A two-dimensional donor in a 60° sector: local-energy bounds

In effective atomic units, H = −½∇² − 1/r acts in the 2D continuum region r < 8, 0 < φ < π/3, with ψ = 0 at r = 8 and ψ = 0 on the flat part of the boundary. Bound E, the lowest level with the angular factor sin 3φ, from both sides. Levels are counted within that sector.

Bounds, including intermediate ones, are rounded outwards (lower ones down, upper ones up). Gaps and shortfalls come from the printed numbers.

Removing the wall at r = 8 lowers every level, to the Coulomb level n = 3 + 1/2 = 7/2, so E ≥ −1²/(2·3.5²) ≥ −0.04082. A share 0.36 of the kinetic energy holds −1/r above its level n = 7/2, −(2/49)/0.36. The other 0.64 sees the empty cavity, whose lowest level exceeds 0.318, so E ≥ 0.64·0.318 − (2/49)/0.36 ≥ 0.09014. The tangent 1/r ≤ (5/2)/r² + 1/10 turns the empty cavity's Bessel order 3 into 2. That function's first positive zero exceeds 5.135, so E ≥ 5.135²/128 − 1/10 ≥ 0.1060.

The angular factor is an eigenfunction of the angular Laplacian with eigenvalue −9. Put r = 8x and write the radial function as r³ f(x). On 0 < x < 1,
  Hf = [−x f″ − 7f′ − 16f]/(128x).
The boundary condition is f(1) = 0. If f > 0 inside, E lies between the extremes of the local energy e = Hf/f (Barta). For e to stay finite, f needs f′(0) = −(16/7)f(0) (the cusp) and f″(1) = −7f′(1).

For f = a₀ + a₁x + a₂x² + a₃x³ that means 16a₀ + 7a₁ = 0, a₀ + a₁ + a₂ + a₃ = 0 and 7a₁ + 16a₂ + 27a₃ = 0, so f = 77 − 176x + 131x² − 32x³ = (1 − x)(77 − 99x + 32x²). Then e = (45 − 32x)/(616 − 792x + 256x²), which is least at x = 0 and greatest at x = 1, so 45/616 ≤ E ≤ 0.1625.

Degree 4 allows:
  f = (1 − x)(49 − 63x + 18x² + 2x³) = 49 − 112x + 81x² − 16x³ − 2x⁴,
  f′ = −112 + 162x − 48x² − 8x³,
  f″ = 162 − 96x − 24x²,
  128x·Hf = 496x − 864x² + 336x³ + 32x⁴,
  e = (31 − 23x − 2x²)/(392 − 504x + 144x² + 16x³).
Expand both polynomials in x^j(1 − x)^(3 − j):
j | numerator | denominator | ratio
0 | 31 | 392 | 0.0791
1 | 70 | 672 | 0.1042
2 | 45 | 312 | 0.1442
3 | 6 | 48 | 0.1250
The denominators are positive, so f has no other zero and e is a weighted mean of the ratios. Rows 0 and 2, rounded outwards, prove 0.0790 ≤ E ≤ 0.1443. Subdivision sharpens that to 0.0790 ≤ E ≤ 0.1302, with e least at x = 0.

Degree 8 does better:
  f = (1 − x)(1162 − 1494x + 83x² + 607x³ − 173x⁴ − 125x⁵ + 79x⁶ − 13x⁷) = 1162 − 2656x + 1577x² + 524x³ − 780x⁴ + 48x⁵ + 204x⁶ − 92x⁷ + 13x⁸,
  f′ = −2656 + 3154x + 1572x² − 3120x³ + 240x⁴ + 1224x⁵ − 644x⁶ + 104x⁷,
  f″ = 3154 + 3144x − 9360x² + 960x³ + 6120x⁴ − 3864x⁵ + 728x⁶,
  128x·Hf = 17264x − 39380x² + 22816x³ + 9840x⁴ − 15456x⁵ + 5108x⁶ + 16x⁷ − 208x⁸,
  e = (4316 − 5529x + 175x² + 2635x³ − 1229x⁴ + 48x⁵ + 52x⁶)/(37184 − 47808x + 2656x² + 19424x³ − 5536x⁴ − 4000x⁵ + 2528x⁶ − 416x⁷).
Expand both polynomials in x^j(1 − x)^(7 − j):
j | numerator | denominator | ratio
0 | 4316 | 37184 | 0.116071
1 | 24683 | 212480 | 0.116166
2 | 57637 | 496672 | 0.116046
3 | 71635 | 617024 | 0.116098
4 | 51541 | 444000 | 0.116083
5 | 21622 | 186240 | 0.116098
6 | 4914 | 42336 | 0.116071
7 | 468 | 4032 | 0.116071
Rows 2 and 1, rounded outwards, prove 0.116046 ≤ E ≤ 0.116167. Subdivision sharpens that to 0.116071 ≤ E ≤ 0.116107, with e least at x = 0.

The next level in the sector is Δ ≈ 0.381 higher. Polynomials fitted to flatten e about a numerical solution's energy, checked exactly, give:
degree | lower | upper | gap/Δ | seconds
5 | 0.1140 | 0.1180 | 0.010 | 0.007
7 | 0.116045 | 0.116128 | 2.2e-4 | 0.01
9 | 0.11608616 | 0.11608707 | 2.4e-6 | 0.01
11 | 0.1160866051 | 0.1160866109 | 1.5e-8 | 0.02

At E ≈ 0.116087 the eigenfunction's series begins 1 − 2.29x + 1.36x² + 0.454x³ − 0.686x⁴ + 0.0769x⁵, and f/1162 begins 1 − 2.29x + 1.36x² + 0.451x³ − 0.671x⁴ + 0.0413x⁵. The printed f of degree 8 has ⟨r⟩ ≈ 5.078, against 5.078 for the eigenfunction (both uncertified). Its bounds are 9.4e-5 Δ apart, while its mean energy agrees with E to 1e-8 Δ. The comparison bounds fall short of the best upper bound by 0.41 Δ (free atom), 0.068 Δ (shared kinetic energy) and 0.026 Δ (inverse-square tangent).

The sector's lowest level of H + g/r is concave in g, with slope ⟨1/r⟩. Local-energy bounds put it above 0.13690 at g = 0.1, above 0.09510 at g = −0.1 and below 0.11609 at g = 0. The two chords give 0.2081 ≤ ⟨1/r⟩ ≤ 0.2099.